Bounding an observable with 2-RDM conditions: H₇⁻ on a triangular lattice with spacing 1.45 Å

H₇⁻, on the sites (0,2), (1,0), (1,1), (1,2), (1,3), (2,2), (3,2) of a triangular lattice (axes at 60°) with spacing 1.45 Å. We keep all 8 electrons, in 7 localized RHF/cc-pVDZ orbitals. Filled in the mean field: 1 = σ(H1–H3–H4), 2 = σ(H4–H5–H6), 3 = σ(H2–H3), 4 = σ(H6–H7). Empty: 5 = σ*(H1–H4–H5), 6 = σ*(H1–H3–H2), 7 = σ*(H5–H6–H7).

H = Σ h_pq E_pq + ½ Σ (pq|rs)(E_pq E_rs − δ_qr E_ps), where E_pq = a_p†a_q + b_p†b_q, and a and b annihilate up and down electrons. Our bounds are for this finite model, defined by these rounded integrals, with h_pq = h_qp, (pq|rs) = (qp|rs) = (rs|pq) and all others zero. Repulsion integrals under 15 were replaced by their mean field. All energies are in millihartree.
h11 = −2133, h22 = −2133, h33 = −1738, h44 = −1738, h55 = −1878, h66 = −1691, h77 = −1691, h12 = −131, h13 = −118, h14 = 8, h15 = 108, h16 = 37, h23 = 8, h24 = −118, h25 = 108, h27 = 37, h34 = −7, h36 = 184, h47 = 184, h56 = −1, h57 = −1, h67 = −9
(11|11) = 488, (11|22) = 269, (11|33) = 268, (11|44) = 157, (11|55) = 410, (11|66) = 387, (11|77) = 203, (22|22) = 488, (22|33) = 157, (22|44) = 268, (22|55) = 410, (22|66) = 203, (22|77) = 387, (33|33) = 478, (33|44) = 124, (33|55) = 208, (33|66) = 427, (33|77) = 142, (44|44) = 478, (44|55) = 208, (44|66) = 142, (44|77) = 427, (55|55) = 508, (55|66) = 294, (55|77) = 294, (66|66) = 507, (66|77) = 170, (77|77) = 507
(12|12) = 18, (13|13) = 20, (15|15) = 98, (16|16) = 82, (24|24) = 20, (25|25) = 98, (27|27) = 82, (36|36) = 120, (47|47) = 120, (56|56) = 26, (57|57) = 26
(11|12) = 16, (11|15) = 38, (11|16) = 33, (11|25) = −78, (11|27) = 18, (11|36) = −85, (11|47) = −37, (11|56) = 29, (11|57) = −24, (22|12) = 16, (22|15) = −78, (22|16) = 18, (22|25) = 38, (22|27) = 33, (22|36) = −37, (22|47) = −85, (22|56) = −24, (22|57) = 29, (33|13) = 26, (33|15) = 22, (33|16) = −66, (33|25) = −33, (33|36) = 58, (33|47) = −18, (33|56) = −18, (44|15) = −33, (44|24) = 26, (44|25) = 22, (44|27) = −66, (44|36) = −18, (44|47) = 58, (44|57) = −18, (55|12) = 40, (55|15) = −66, (55|16) = 39, (55|25) = −66, (55|27) = 39, (55|36) = −61, (55|47) = −61, (66|13) = 42, (66|15) = 36, (66|16) = −73, (66|25) = −53, (66|36) = −47, (66|47) = −26, (66|57) = −16, (77|15) = −53, (77|24) = 42, (77|25) = 36, (77|27) = −73, (77|36) = −26, (77|47) = −47, (77|56) = −16
(12|15) = −31, (12|25) = −31, (13|16) = −37, (13|36) = −25, (15|16) = 25, (15|25) = 15, (15|56) = 39, (16|36) = 15, (16|56) = 32, (24|27) = −37, (24|47) = −25, (25|27) = 25, (25|57) = 39, (27|47) = 15, (27|57) = 32

We want two-sided bounds on A = E72, the one-electron density matrix element between σ(H4–H5–H6) and σ*(H5–H6–H7), in the lowest singlet. Which conditions matter for it? The variational 2-RDM (two-electron reduced density matrix) lower bound, or bootstrap, is a semidefinite program. Its unknowns are the one- and two-body moments (expectation values), and it minimizes ⟨H⟩ under conditions that the true state meets. The moments that it finds, the minimizer, need not be those of any state. They can be taken real, and averaged over spin rotations. We start with the sum rules ⟨N⟩ = 8, ⟨E_pq N⟩ = 8⟨E_pq⟩ and ⟨S²⟩ = 0, and with ⟨O†O⟩ ≥ 0 for every O that removes two electrons (the P condition), adds two (Q) or moves one (G). To bound A, we minimize ⟨A⟩ or ⟨−A⟩ instead, with the ceiling ⟨H⟩ ≤ −8769.97, which is just above the energy of CI in the configurations 2222000, 2202020, 2220002, 2022200, 0222200, 0222020, 2022002, 0222110, 2022101, 2212010, 2221001 and 2200022. We build several such CI states with the help of the exact eigenvector, and pick one with a small error. At each step we try further conditions, going on to larger ones, up to a limit, if none gains much. We shortlist them by their results, and from that list keep the cheapest that narrows the range at least half as much as the best. Tables also give the gain in the energy bound.

For orbital 1, say, α1 = a1†a1, β1 = b1†b1, α1′ = 1 − α1, n1 = E11, m1 = 2 − n1, S1 is its spin, and z1 projects on zero occupation. A configuration lists the number of electrons in each orbital. We compare with a trial state, here the lowest singlet eigenvector, at −8775.479. Its main configurations, with their weights rounded down, are 2222000 89.8%, 2202020 2.4%, 2220002 2.4%, 2022200 1.1%, 0222200 1.1%, 0222020 0.50%. Numbers are computed in floating point unless they are called proved. Proved bounds are rounded outwards. Unproved energies and gains can be off by 1 in their last digit, as we round them so that they add up. Working uses the printed numbers, an expectation value given without working uses the unrounded moments, and a 0 may be a small number rounded.

The trial state has ⟨A⟩ = 0.0175. Adding λA to H, made Hermitian, would change its energy by λ⟨A⟩ − ½χλ² to second order, with χ = 1.82 per hartree. So actual states with a small extra energy g can shift ⟨A⟩ by about √(2χg). P, Q and G bound the energy by −8794.444, which is g = 24.474 below the ceiling, and that suggests a range of ±0.2985. Diagonalizing H + λA for all λ shows that actual singlet states within that g shift it by −0.2834 and +0.3058 at most.

Step 1. The range is −0.2718 to 0.2993, a width of 0.5711. We always look at the end that is further from the trial state's value. Here that is the lower end, the minimizer of ⟨A⟩. We show a few of the moments, rounded, in units of 10⁻⁴. We mostly pick ones that differ a lot from the trial state's, or that A or a test below depends on.
moment | meaning | trial state | minimizer
m2 | holes in σ(H4–H5–H6) | 463 | 1208
m1n6 | holes in σ(H1–H3–H4) times electrons in σ*(H1–H3–H2) | 346 | 1172
m2n7 | holes in σ(H4–H5–H6) times electrons in σ*(H5–H6–H7) | 346 | 1503
m3n6 | holes in σ(H2–H3) times electrons in σ*(H1–H3–H2) | 1089 | 1462
S2·S7 | spin correlation of σ(H4–H5–H6) and σ*(H5–H6–H7) | −3 | −411
E72 | an electron from σ(H4–H5–H6) to σ*(H5–H6–H7) | 175 | −2718
E72n7 | an electron from σ(H4–H5–H6) to σ*(H5–H6–H7), times electrons in σ*(H5–H6–H7) | −13 | 423
Against the trial state, the minimizer changes the terms of H that move no electrons by +58.68. Among the others, it saves most on moving an electron from σ(H4–H5–H6) to σ*(H5–H6–H7) (−13.02), then a pair from σ(H1–H3–H4) to σ*(H1–H4–H5) (−6.99), then an electron from σ(H1–H3–H4) to σ*(H1–H3–H2) (−6.13).
With K = n5 + n6 + n7 electrons excited, ⟨K(K − 1)⟩/⟨K⟩ would be 1 for double excitations alone. It is 1.10 in the trial state and 2.42 in the minimizer, whose excitations come in larger bunches.

In the first two steps we search separately for broken equations ⟨[H, E_pq]⟩ = 0, and may reserve a numbered test for one of them, even if other kinds of test promise more. To find the other numbered tests, we scan thousands of simple inequalities at the minimizer, and pick a few that it breaks, favouring short ones with a large estimated gain.

(1) An eigenstate's energy doesn't change to first order when σ(H4–H5–H6) is rotated into σ*(H5–H6–H7), so ⟨[H, E72]⟩ = 0. We write out the commutator's largest terms, with the moments as plain numbers, and add the others last.
⟨[H, E72]⟩ = ⟨579 E72 − 106 E72² − 72 n7 + 39 E52² + 212 S2·S7 + 53 m2n7 + 25 E74² + …⟩ = 579(−0.2718) − 106(−0.2088) − 72(0.1348) + 39(−0.2383) + 212(−0.0411) + 53(0.1503) + 25(−0.2932) + (−4.87) ≈ −167.19, which is impossible.

Erdahl's T1 condition is ⟨O†O + OO†⟩ ≥ 0 for any sum O of products of three annihilators. The three-body terms cancel.
(2) This tests the amplitude for moving an electron from σ(H4–H5–H6) to σ*(H5–H6–H7) with the T1 operators u = a4a7b7, v = b2a4a7 and w = a4a5b7, writing (u,v) for ⟨u†v + vu†⟩.
(u,u) = ⟨α4α7β7 + α4′α7′β7′⟩ = ⟨α4′ − α4′α7 − α4′β7 + α7β7⟩ = 319 − 287 − 280 + 344 = 96
(v,v) = ⟨β2α4α7 + β2′α4′α7′⟩ = ⟨α7 + β2′α4′ − β2′α7 − α4′α7⟩ = 674 + 118 − 239 − 287 = 266
(w,w) = ⟨α4α5β7 + α4′α5′β7′⟩ = ⟨α4′ − α4′α5 − α4′β7 + α5β7⟩ = 319 − 153 − 280 + 269 = 155
(u,v) = ⟨−b7†b2α4′ + b7†b2α7⟩ = −(−27) + 212 = 239
(u,w) = ⟨−a7†a5α4′ + a7†a5β7⟩ = −(−16) + 41 = 57
(v,w) = ⟨a5†b7†b2a7⟩ = 3
For O = 3u − 2v − w, (O,O) = 9(96) + 4(266) + 155 − 12(239) − 6(57) + 4(3) = −1115, which is impossible. The trial state gives 437.

(3) X = α1′ + β3′ − β6 takes integer values, so X(X − 1) ≥ 0.
⟨½X(X − 1)⟩ = ⟨β6 + α1′β3′ − α1′β6 − β3′β6⟩ = 512 + 139 − 297 − 375 = −21, which is impossible. The trial state gives 7.

T2 is like T1, but for products of a creator followed by two annihilators. T2′ extends T2 by letting each of its two squares add its own single annihilators, on any of the same orbitals, to O. Three sets in braces give the orbitals for each of O's three factors. Doublet or quartet limits O to that spin. We can ask that a few orbitals have a positive reduced density matrix, with only the electron numbers and spins that the other orbitals can complete. Its higher moments are new unknowns, shared with any other condition on those orbitals. The Brillouin conditions are ⟨[H, E_pq]⟩ = 0, which holds in any eigenstate.
A condition's cost is its number of Lagrange multipliers: one for an equation or inequality, and r(r + 1)/2 for each spin block with r rows, which makes 3724 for P, Q and G.
To search for good orbitals for a type of condition, we estimate the gains of many choices for the end that we look at, solve with up to three of the most promising, and list the best for that end. Other candidates may just take the orbitals of a numbered test. In all we solve with 18 conditions, and list 10.
condition | cost | energy gain | least ⟨A⟩ | greatest ⟨A⟩ | width
(2) alone | 1 | 0.020 | −0.2618 | 0.2993 | 0.5611
(1) alone | 1 | 0.000 | −0.1121 | 0.1342 | 0.2463
(3) alone | 1 | 0.114 | −0.2713 | 0.2987 | 0.5700
(2) with any coefficients | 6 | 1.749 | −0.2615 | 0.2993 | 0.5608
density matrix of {1,6} | 15 | 0.048 | −0.2717 | 0.2993 | 0.5710
Brillouin conditions | 21 | 0.000 | −0.1017 | 0.1123 | 0.2140
density matrix of {1,3,6} | 105 | 3.043 | −0.2546 | 0.2804 | 0.5350
T2′ on {1,5,6}†{6}{1,5} | 192 | 1.345 | −0.2653 | 0.2916 | 0.5569
T1 on {1,5}{5,6}{1,2,7} | 218 | 4.089 | −0.2505 | 0.2773 | 0.5278
doublet T1 on {1,5}{1,2,5}{5,6,7} | 231 | 4.169 | −0.2519 | 0.2788 | 0.5307
The Brillouin conditions close 0% of the energy gap, but 63% of the range. We keep (1) alone.

Step 2. We look at the lower end, the minimizer of ⟨A⟩. The unit is now 10⁻³.
moment | meaning | trial state | minimizer
n5 | electrons in σ*(H1–H4–H5) | 61 | 173
z2 | σ(H4–H5–H6) empty | 22 | 53
m1n6 | holes in σ(H1–H3–H4) times electrons in σ*(H1–H3–H2) | 35 | 140
E72 | an electron from σ(H4–H5–H6) to σ*(H5–H6–H7) | 17 | −112
E72² | a pair from σ(H4–H5–H6) to σ*(H5–H6–H7) | −143 | −367
⟨K(K − 1)⟩/⟨K⟩ is 2.61, against 1.10 in the trial state.

(4) This tests the amplitude for moving an electron from σ(H1–H3–H4) to σ*(H1–H4–H5) with the T1 operators u = b1a3a6, v = a3b5a6 and w = a3a6b6.
(u,u) = ⟨β1α3α6 + β1′α3′α6′⟩ = ⟨α6 + β1′α3′ − β1′α6 − α3′α6⟩ = 61 + 16 − 36 − 42 = −1, which is already impossible
(v,v) = ⟨α3β5α6 + α3′β5′α6′⟩ = ⟨α3′ − α3′β5 − α3′α6 + β5α6⟩ = 48 − 21 − 42 + 37 = 22
(w,w) = ⟨α3α6β6 + α3′α6′β6′⟩ = ⟨α3′ − α3′α6 − α3′β6 + α6β6⟩ = 48 − 42 − 40 + 51 = 17
(u,v) = ⟨b5†b1α3′ − b5†b1α6⟩ = 3 − (−9) = 12
(u,w) = ⟨−b6†b1α3′ + b6†b1α6⟩ = −(−3) + 4 = 7
(v,w) = ⟨b6†b5α3′ − b6†b5α6⟩ = −1 − 3 = −4
For O = 2u − v − w, (O,O) = 4(−1) + 22 + 17 − 4(12) − 4(7) + 2(−4) = −49, which is impossible. The trial state gives 4.6.

(5) This tests the amplitude for moving an electron from σ(H4–H5–H6) to σ*(H5–H6–H7) with the T2 operators u = b2†a2a7, v = b5†a2a5 and w = b5†a5a7.
(u,u) = ⟨α2β2′α7 + α2′β2α7′⟩ = ⟨α2′ − α2′β2′ − α2′α7 + β2′α7⟩ = 62 − 53 − 56 + 50 = 3
(v,v) = ⟨α2α5β5′ + α2′α5′β5⟩ = ⟨α5 − α2′α5 + α2′β5 − α5β5⟩ = 87 − 38 + 38 − 42 = 45
(w,w) = ⟨α5β5′α7 + α5′β5α7′⟩ = ⟨β5 − α5β5 + α5α7 − β5α7⟩ = 87 − 42 + 32 − 38 = 39
(u,v) = ⟨−a7†b5†b2a5⟩ = 21
(u,w) = ⟨−a2†b5†b2a5⟩ = 0
(v,w) = ⟨−a7†a2α5 + a7†a2β5⟩ = −5 + (−17) = −22
For O = 6u − 3v − w, (O,O) = 36(3) + 9(45) + 39 − 36(21) − 12(0) + 6(−22) = −336, which is impossible. The trial state gives 88.

Braces limit O to some orbitals.
We solve with 25 conditions, and list 10. From a long list like this one we also drop some at random, but never the best of all for that end.
condition | cost | energy gain | least ⟨A⟩ | greatest ⟨A⟩ | width
(5) alone | 1 | 0.469 | −0.1101 | 0.1342 | 0.2443
Brillouin conditions | 21 | 0.000 | −0.1017 | 0.1123 | 0.2140
T1 on {1,3,6} | 37 | 1.991 | −0.1082 | 0.1279 | 0.2361
(5) for every choice of orbitals | 210 | 1.867 | −0.1093 | 0.1342 | 0.2435
T1 on {1,3,5,6} | 220 | 4.410 | −0.1004 | 0.1210 | 0.2214
T1 on {1,2}{2,5,7}{2,5,6,7} | 396 | 5.322 | −0.0985 | 0.1230 | 0.2215
quartet T2 on {1,2,5,7}†{1,5,6,7}{2,5,6,7} | 820 | 5.683 | −0.0941 | 0.1221 | 0.2162
T1 on {1,2,4,5,7} | 875 | 6.799 | −0.0870 | 0.1213 | 0.2083
density matrix of {1,2,5,7} | 902 | 6.729 | −0.0895 | 0.1186 | 0.2081
T1 on {1,2}{1,2,5,7}{1,3,5,6,7} | 1008 | 6.385 | −0.0963 | 0.1192 | 0.2155
The Brillouin conditions close 0% of the energy gap, and 13% of the range. We keep the Brillouin conditions.

Step 3. We look at the lower end, the minimizer of ⟨A⟩.
moment | meaning | trial state | minimizer
n5 | electrons in σ*(H1–H4–H5) | 61 | 191
m1n6 | holes in σ(H1–H3–H4) times electrons in σ*(H1–H3–H2) | 35 | 148
m2n7 | holes in σ(H4–H5–H6) times electrons in σ*(H5–H6–H7) | 35 | 226
E72 | an electron from σ(H4–H5–H6) to σ*(H5–H6–H7) | 17 | −102
E72² | a pair from σ(H4–H5–H6) to σ*(H5–H6–H7) | −143 | −384
⟨K(K − 1)⟩/⟨K⟩ is 2.57, against 1.10 in the trial state.

(6) This tests the amplitude for moving an electron from σ(H1–H3–H4) to σ*(H1–H4–H5) with the T1 operators u = b1a3a6, v = a3a5b6 and w = a3a6b6.
(u,u) = ⟨β1α3α6 + β1′α3′α6′⟩ = ⟨α6 + β1′α3′ − β1′α6 − α3′α6⟩ = 64 + 18 − 38 − 43 = 1
(v,v) = ⟨α3α5β6 + α3′α5′β6′⟩ = ⟨α3′ − α3′α5 − α3′β6 + α5β6⟩ = 49 − 30 − 41 + 39 = 17
(w,w) = ⟨α3α6β6 + α3′α6′β6′⟩ = ⟨α3′ − α3′α6 − α3′β6 + α6β6⟩ = 49 − 43 − 41 + 52 = 17
(u,v) = ⟨a5†b6†b1a6⟩ = −11
(u,w) = ⟨−b6†b1α3′ + b6†b1α6⟩ = −(−4) + 5 = 9
(v,w) = ⟨−a6†a5α3′ + a6†a5β6⟩ = −0 + 4 = 4
For O = 2u + v − w, (O,O) = 4(1) + 17 + 17 + 4(−11) − 4(9) − 2(4) = −50, which is impossible. The trial state gives 5.1.

A triangle inequality says that the probabilities of an occupation pattern on three spin orbitals and of its opposite have a nonnegative sum.
We solve with 21 conditions, and list 9.
condition | cost | energy gain | least ⟨A⟩ | greatest ⟨A⟩ | width
(6) alone | 1 | 1.848 | −0.0981 | 0.1083 | 0.2064
T1 on {1,3,6} | 37 | 2.242 | −0.0973 | 0.1066 | 0.2039
T2 on {1,3} | 39 | 0.016 | −0.1017 | 0.1123 | 0.2140
T2′ on {2,5,7}†{2,5}{2,7} | 423 | 2.280 | −0.0929 | 0.1097 | 0.2026
T2′ on {2,5,7} | 606 | 2.765 | −0.0917 | 0.1095 | 0.2012
T1 on {2,5}{1,2,4}{2,5,6,7} | 606 | 5.707 | −0.0838 | 0.1030 | 0.1868
all triangle inequalities | 728 | 0.302 | −0.1014 | 0.1120 | 0.2134
T1 on {1,2,4,5,7} | 875 | 6.870 | −0.0746 | 0.0985 | 0.1731
quartet T2 on {1,2,5,6,7} | 1275 | 7.575 | −0.0754 | 0.0963 | 0.1717
We keep T1 on {2,5}{1,2,4}{2,5,6,7}.

Step 4. We look at the lower end, the minimizer of ⟨A⟩. The unit is now 10⁻⁴.
moment | meaning | trial state | minimizer
m1n6 | holes in σ(H1–H3–H4) times electrons in σ*(H1–H3–H2) | 346 | 1245
m2n7 | holes in σ(H4–H5–H6) times electrons in σ*(H5–H6–H7) | 346 | 2000
E72 | an electron from σ(H4–H5–H6) to σ*(H5–H6–H7) | 175 | −838
E72² | a pair from σ(H4–H5–H6) to σ*(H5–H6–H7) | −1434 | −3642
E61E56 | electrons from σ(H1–H3–H4) to σ*(H1–H3–H2) and from σ*(H1–H3–H2) to σ*(H1–H4–H5) | −1 | −233
⟨K(K − 1)⟩/⟨K⟩ is 2.49, against 1.10 in the trial state.

(7) This tests the amplitude for moving an electron from σ(H1–H3–H4) to σ*(H1–H4–H5) with the T2 operators u = b1†a1a5, v = b6†a1a6 and w = b6†a5a6.
(u,u) = ⟨α1β1′α5 + α1′β1α5′⟩ = ⟨α1′ − α1′β1′ − α1′α5 + β1′α5⟩ = 476 − 415 − 359 + 335 = 37
(v,v) = ⟨α1α6β6′ + α1′α6′β6⟩ = ⟨α6 − α1′α6 + α1′β6 − α6β6⟩ = 575 − 305 + 318 − 472 = 116
(w,w) = ⟨α5α6β6′ + α5′α6′β6⟩ = ⟨β6 + α5α6 − α5β6 − α6β6⟩ = 575 + 224 − 316 − 472 = 11
(u,v) = ⟨−a5†b6†b1a6⟩ = 80
(u,w) = ⟨a1†b6†b1a6⟩ = −13
(v,w) = ⟨a5†a1α6 − a5†a1β6⟩ = 37 − (−43) = 80
For O = u − v + w, (O,O) = 37 + 116 + 11 − 2(80) + 2(−13) − 2(80) = −182, which is impossible. The trial state gives 34.

(8) This tests the amplitude for moving an electron from σ(H1–H3–H4) to σ*(H1–H4–H5) with the T1 operators u = a1a3b6, v = b1a3a6 and w = a3a5b6.
(u,u) = ⟨α1α3β6 + α1′α3′β6′⟩ = ⟨β6 + α1′α3′ − α1′β6 − α3′β6⟩ = 575 + 167 − 318 − 396 = 28
(v,v) = ⟨β1α3α6 + β1′α3′α6′⟩ = ⟨α6 + β1′α3′ − β1′α6 − α3′α6⟩ = 575 + 165 − 318 − 418 = 4
(w,w) = ⟨α3α5β6 + α3′α5′β6′⟩ = ⟨α3′ − α3′α5 − α3′β6 + α5β6⟩ = 474 − 248 − 396 + 316 = 146
(u,v) = ⟨−a1†b6†b1a6⟩ = 13
(u,w) = ⟨a5†a1α3′ − a5†a1β6⟩ = 55 − (−43) = 98
(v,w) = ⟨a5†b6†b1a6⟩ = −80
For O = u − v − w, (O,O) = 28 + 4 + 146 − 2(13) − 2(98) + 2(−80) = −204, which is impossible. The trial state gives 33.

We solve with 30 conditions, and list 10.
condition | cost | energy gain | least ⟨A⟩ | greatest ⟨A⟩ | width
(8) alone | 1 | 0.309 | −0.0826 | 0.1022 | 0.1848
T1 on {3}{6}{1,5} | 13 | 0.722 | −0.0819 | 0.1010 | 0.1829
T2 on {1,6}†{1,5}{5,6} | 126 | 0.599 | −0.0823 | 0.1021 | 0.1844
(7) for every choice of orbitals | 210 | 0.356 | −0.0828 | 0.1026 | 0.1854
T1 on {1,3,5,6} | 220 | 2.980 | −0.0749 | 0.0946 | 0.1695
T2 on {1,5,6}†{1,2}{1,5,6} | 681 | 0.740 | −0.0813 | 0.1013 | 0.1826
density matrix of {1,3,5,6} | 902 | 5.216 | −0.0671 | 0.0878 | 0.1549
T1 on {1,2,3,5,6,7} | 2695 | 5.997 | −0.0621 | 0.0844 | 0.1465
T2′ on {1,3,6,7}†{1,5,6}{1,3,6,7} | 4761 | 4.020 | −0.0705 | 0.0927 | 0.1632
all of T1 | 6958 | 9.039 | −0.0463 | 0.0741 | 0.1204
We keep T1 on {1,2,3,5,6,7}.

Step 5. We look at the lower end, the minimizer of ⟨A⟩.
moment | meaning | trial state | minimizer
z2 | σ(H4–H5–H6) empty | 221 | 429
m2n7 | holes in σ(H4–H5–H6) times electrons in σ*(H5–H6–H7) | 346 | 1593
n6n7 | electrons in σ*(H1–H3–H2) times electrons in σ*(H5–H6–H7) | 53 | 954
E72 | an electron from σ(H4–H5–H6) to σ*(H5–H6–H7) | 175 | −621
E72² | a pair from σ(H4–H5–H6) to σ*(H5–H6–H7) | −1434 | −3314
⟨K(K − 1)⟩/⟨K⟩ is 2.17, against 1.10 in the trial state.

(9) This tests the amplitude for moving an electron from σ(H1–H3–H4) to σ(H4–H5–H6) with the T2 operators u = b1†a1a2 and v = b2†a1a2.
(u,u) = ⟨α1β1′α2 + α1′β1α2′⟩ = ⟨β1′ − α1′β1′ + α1′α2′ − β1′α2′⟩ = 357 − 306 + 66 − 76 = 41
(v,v) = ⟨α1α2β2′ + α1′α2′β2⟩ = ⟨β2′ + α1′α2′ − α1′β2′ − α2′β2′⟩ = 480 + 66 − 76 − 429 = 41
(u,v) = ⟨−b2†b1 + b2†b1α1′ + b2†b1α2′⟩ = −103 + (−9) + 47 = −65
For O = u + v, (O,O) = 41 + 41 + 2(−65) = −48, which is impossible. The trial state gives 11.

We solve with 22 conditions, and list 10.
condition | cost | energy gain | least ⟨A⟩ | greatest ⟨A⟩ | width
T2 on {1,2}†{1}{2} | 13 | 0.120 | −0.0616 | 0.0843 | 0.1459
(9) for every choice of orbitals | 21 | 0.196 | −0.0615 | 0.0830 | 0.1445
density matrix of {2,4,7} | 105 | 1.682 | −0.0570 | 0.0760 | 0.1330
T1 on {2,7}{1,2,4}{4,5,7} | 396 | 1.457 | −0.0542 | 0.0812 | 0.1354
quartet T1 | 630 | 0.281 | −0.0598 | 0.0827 | 0.1425
all triangle inequalities | 728 | 0.000 | −0.0621 | 0.0844 | 0.1465
T1 on {1,2,4,5,7} | 875 | 2.058 | −0.0511 | 0.0789 | 0.1300
T1 on {1,2,4,5,6,7} | 2695 | 2.502 | −0.0491 | 0.0762 | 0.1253
T2′ on {2,4,5,7}†{1,2,4,5}{1,2,4,7} | 6073 | 2.523 | −0.0486 | 0.0744 | 0.1230
all of T1 | 6958 | 3.042 | −0.0463 | 0.0741 | 0.1204
We keep the density matrix of {2,4,7}.

Step 6. We look at the lower end, the minimizer of ⟨A⟩.
moment | meaning | trial state | minimizer
z2 | σ(H4–H5–H6) empty | 221 | 387
m2n7 | holes in σ(H4–H5–H6) times electrons in σ*(H5–H6–H7) | 346 | 1360
n6n7 | electrons in σ*(H1–H3–H2) times electrons in σ*(H5–H6–H7) | 53 | 908
E72 | an electron from σ(H4–H5–H6) to σ*(H5–H6–H7) | 175 | −570
E72² | a pair from σ(H4–H5–H6) to σ*(H5–H6–H7) | −1434 | −3185
⟨K(K − 1)⟩/⟨K⟩ is 2.13, against 1.10 in the trial state.

(10) This tests the amplitude for moving an electron from σ(H1–H3–H4) to σ(H4–H5–H6) with the T2 operators u = b1†a1a2, v = b2†a1a2 and w = b1†a1a6.
(u,u) = ⟨α1β1′α2 + α1′β1α2′⟩ = ⟨β1′ − α1′β1′ + α1′α2′ − β1′α2′⟩ = 357 − 304 + 61 − 72 = 42
(v,v) = ⟨α1α2β2′ + α1′α2′β2⟩ = ⟨β2′ + α1′α2′ − α1′β2′ − α2′β2′⟩ = 433 + 61 − 72 − 387 = 35
(w,w) = ⟨α1β1′α6 + α1′β1α6′⟩ = ⟨α1′ − α1′β1′ − α1′α6 + β1′α6⟩ = 357 − 304 − 151 + 142 = 44
(u,v) = ⟨−b2†b1 + b2†b1α1′ + b2†b1α2′⟩ = −99 + (−5) + 45 = −59
(u,w) = ⟨−a6†a2α1′ + a6†a2β1′⟩ = −19 + 3 = −16
(v,w) = ⟨−a6†b2†b1a2⟩ = −9
For O = 2u + 2v + w, (O,O) = 4(42) + 4(35) + 44 + 8(−59) + 4(−16) + 4(−9) = −220, which is impossible. The trial state gives 51.

We solve with 21 conditions, and list 10.
condition | cost | energy gain | least ⟨A⟩ | greatest ⟨A⟩ | width
density matrix of {1,2,6} | 105 | 0.169 | −0.0562 | 0.0758 | 0.1320
T2 on {1,2,3}†{1,6}{2,3} | 378 | 0.254 | −0.0561 | 0.0755 | 0.1316
T2 on {1,2,3} | 423 | 0.219 | −0.0563 | 0.0756 | 0.1319
quartet T2 on {1,2,5,6,7}†{1,5,7}{2,5,7} | 465 | 0.329 | −0.0550 | 0.0755 | 0.1305
T1 on {1,2,4,5,6,7} | 2695 | 1.122 | −0.0488 | 0.0728 | 0.1216
T1 on {2,5,7}{1,4,5,6,7}{1,2,3,4,6,7} | 4412 | 1.169 | −0.0484 | 0.0725 | 0.1209
T2′ on {1,2,4,5,7}†{2,7}{1,2,4,5,7} | 4725 | 0.732 | −0.0510 | 0.0741 | 0.1251
all of T1 | 6958 | 1.594 | −0.0461 | 0.0711 | 0.1172
quartet T2 on {1,2,3,5,6,7}†{1,3,4,5,6,7}{2,3,4,5,6,7} | 8001 | 1.320 | −0.0490 | 0.0709 | 0.1199
T2′ on {1,2,4,5,7} | 10455 | 2.284 | −0.0424 | 0.0706 | 0.1130
We keep T1 on {1,2,4,5,6,7}.

For comparison, we add whole conditions to P, Q and G in place of ours.
condition | cost | energy gap | width | width with the Brillouin conditions too
all of T1 | 6958 | 4.219 | 0.3729 | 0.1204
all of T2′ | 74781 | 0.395 | 0.2918 | 0.0883

For the conditions that we kept, the Lagrange multipliers write A and −A as constants plus terms with nonnegative expectation values (sum-of-squares certificates, too long to print). Rounding them and the trial state, checking in exact arithmetic and rounding the result outwards proves −0.0488 ≤ ⟨A⟩ ≤ 0.0728.